Two-orbital bosons with pair exchange on the chain of linked triangles at filling 1

Each site of the infinite chain of linked triangles (each triangle has a base AA and a tip B, and a link joins each base to the next) holds any number of bosons a and b, with n = n_a + n_b. An A site (2/3 of all) has 1 tip bond, 1 base bond and 1 link bond, and a B site has 2 tip bonds.
H = −Σ_tip K_ij − Σ_base K_ij − 0.1 Σ_link K_ij + Σ u_i, with K_ij = a_i†a_j + b_i†b_j + h.c. and u = 10n(n − 1) − 2(a†² + b†²)(a² + b²).
Bound e, the lowest energy per site at mean density ⟨n⟩ = 1.

Bounds and percentage ranges are rounded outwards (lower ends down, upper ends up). Gaps and other percentages come from the printed numbers.

Anderson's bound writes H as a sum of overlapping cluster Hamiltonians h, each at least its lowest level. A chemical potential handles the density: replacing u by v = u − n shifts e by −1. Each h conserves N = Σ n, so small N can be diagonalized (levels at or near the minimum are rounded down, to certified floors). For the tail of large N, h is bounded by a sum of one-site floors, since ±K_ij ≤ n_i + n_j, and (a†² + b†²)(a² + b²) ≤ n² gives u ≥ −10n + 8n².
A tip bond, from A to B, has h = −K₁₂ + (10/21)v₁ + ½v₂. For N = 0…2 the lowest levels are 0, −1.4882, −1.59416. For whole n the floor is (80/21)n² − (131/21)n ≥ 5n − 52/7 on A and 4n² − 6.5n ≥ 5n − 7.5 on B, so h ≥ 5N − 209/14, which is at least 0.07142 from N = 3 on.
A base bond has h = −K₁₂ + (10/21)(v₁ + v₂). For N = 0…2 the lowest levels are 0, −1.4762, −1.58283. For whole n the floor is (80/21)n² − (131/21)n ≥ 5n − 52/7 on each end, so h ≥ 5N − 104/7, which is at least 0.14285 from N = 3 on.
A link bond has 0.1 times the h of a base bond.
So e ≥ 1 + 2/3 × (−1.59416) + 1/3 × (−1.58283) + 1/3 × (−0.15829) ≥ −0.6432.

Trial states bound e from above. The best Gutzwiller product of one-site states that was found has n = 1. On-site energy 0 and hopping 0 give e ≤ 0.0000. Products of clusters of 2 sites, holding 1/2 of the tip bonds and 1/2 of the link bonds, give −0.1087. A pair gas starts from n = 1 everywhere, each site in its lowest state, with energy 0. Exciting a bond to the normalized first-order correction to its two sites costs Δ = 240/17, with matrix element τ = 1.9403, 1.9403 and 0.19403 on tip, base and link bonds. Let ψ be the square root of a distribution that excites disjoint bonds with weight y² each, y = 0.13, 0.13 and 0.013. As ψ ≥ 0 and no off-diagonal element of H is positive, other hops can be dropped, and a bond that is excited with probability w adds at most w(Δ − 2τ/y). The monomer–dimer recursion gives w ≥ 0.016082, 0.016079 and 0.00015827. With 2/3, 1/3 and 1/3 bonds per site that adds at most −0.2538, so e ≤ −0.2538. Matrix-product states of bond dimension 2, 4, 8 and 12 give −0.1639, −0.3226, −0.3403 and −0.3403.

In the table, a cluster's bonds first have equal weights within a class, each with its share of its ends. Then each u, n and bond gets its own weight. The chemical potential is optimized for every entry. Sectors up to the listed N (lower for a row's smaller clusters) are certified one by one, on symmetric states, which hold the lowest level by Perron–Frobenius. A star is all the bonds at one site. A star's rim is the bonds among its tips. 'With all neighbours' adds every adjacent site, and all bonds among them. An asterisk means that the tail's floor is reached, so a higher N could do better. Gaps from the reweighted bounds to −0.3403 are relative to T = 0.711, the size of the hopping energy in the matrix-product state.
clusters | sites | N ≤ | states in the largest sector | e ≥ (equal) | e ≥ (reweighted) | gap | seconds
bonds | 2, 2, 2 | 18 | 1330 | −0.6432 | −0.6430 | 43% | 0.8
pairs of adjacent bonds of one class + base bonds + link bonds | 3, 2, 2 | 6 | 246 | −0.4929 | −0.4821 | 20% | 0.2
triangles + link bonds | 3, 2 | 6 | 246 | −0.3730 | −0.3724 | 4.5% | 0.1
stars | 4, 3 | 16 | 245157 | −0.3983 | −0.3524* | 1.7% | 350
stars with their rims | 4, 3 | 16 | 245157 | −0.3498 | −0.3430* | 0.38% | 200
triangles with all neighbours | 5 | 11 | 84232 | −2.1437* | −0.3530* | 1.8% | 42

For the stars with their rims, leaving the weights of n, of u or of the bonds unoptimized gives −0.3462, −0.3496 or −0.3449. With all weights free, also making equivalent sites agree on every P(n) up to n = 4 gives −0.3418. Thus −0.3418 ≤ e ≤ −0.3403, and the Gutzwiller bound is too high by 47% to 49% of T.

With the hopping scaled by s, using reweighted triangles + link bonds:
s | e ≥ | Gutzwiller e ≤
1/4 | −0.0210 | 0.0000
1/2 | −0.0878 | 0.0000
3/4 | −0.2045 | 0.0000
5/4 | −0.5896 | −0.0034
3/2 | −0.8513 | −0.0960
2 | −1.4845 | −0.5192
As e is concave in s, the true hopping energy at s = 1 is at least (−0.5896 + 0.3403)/0.25 = −0.9972 and at most (−0.3403 + 0.2045)/0.25 = −0.5432.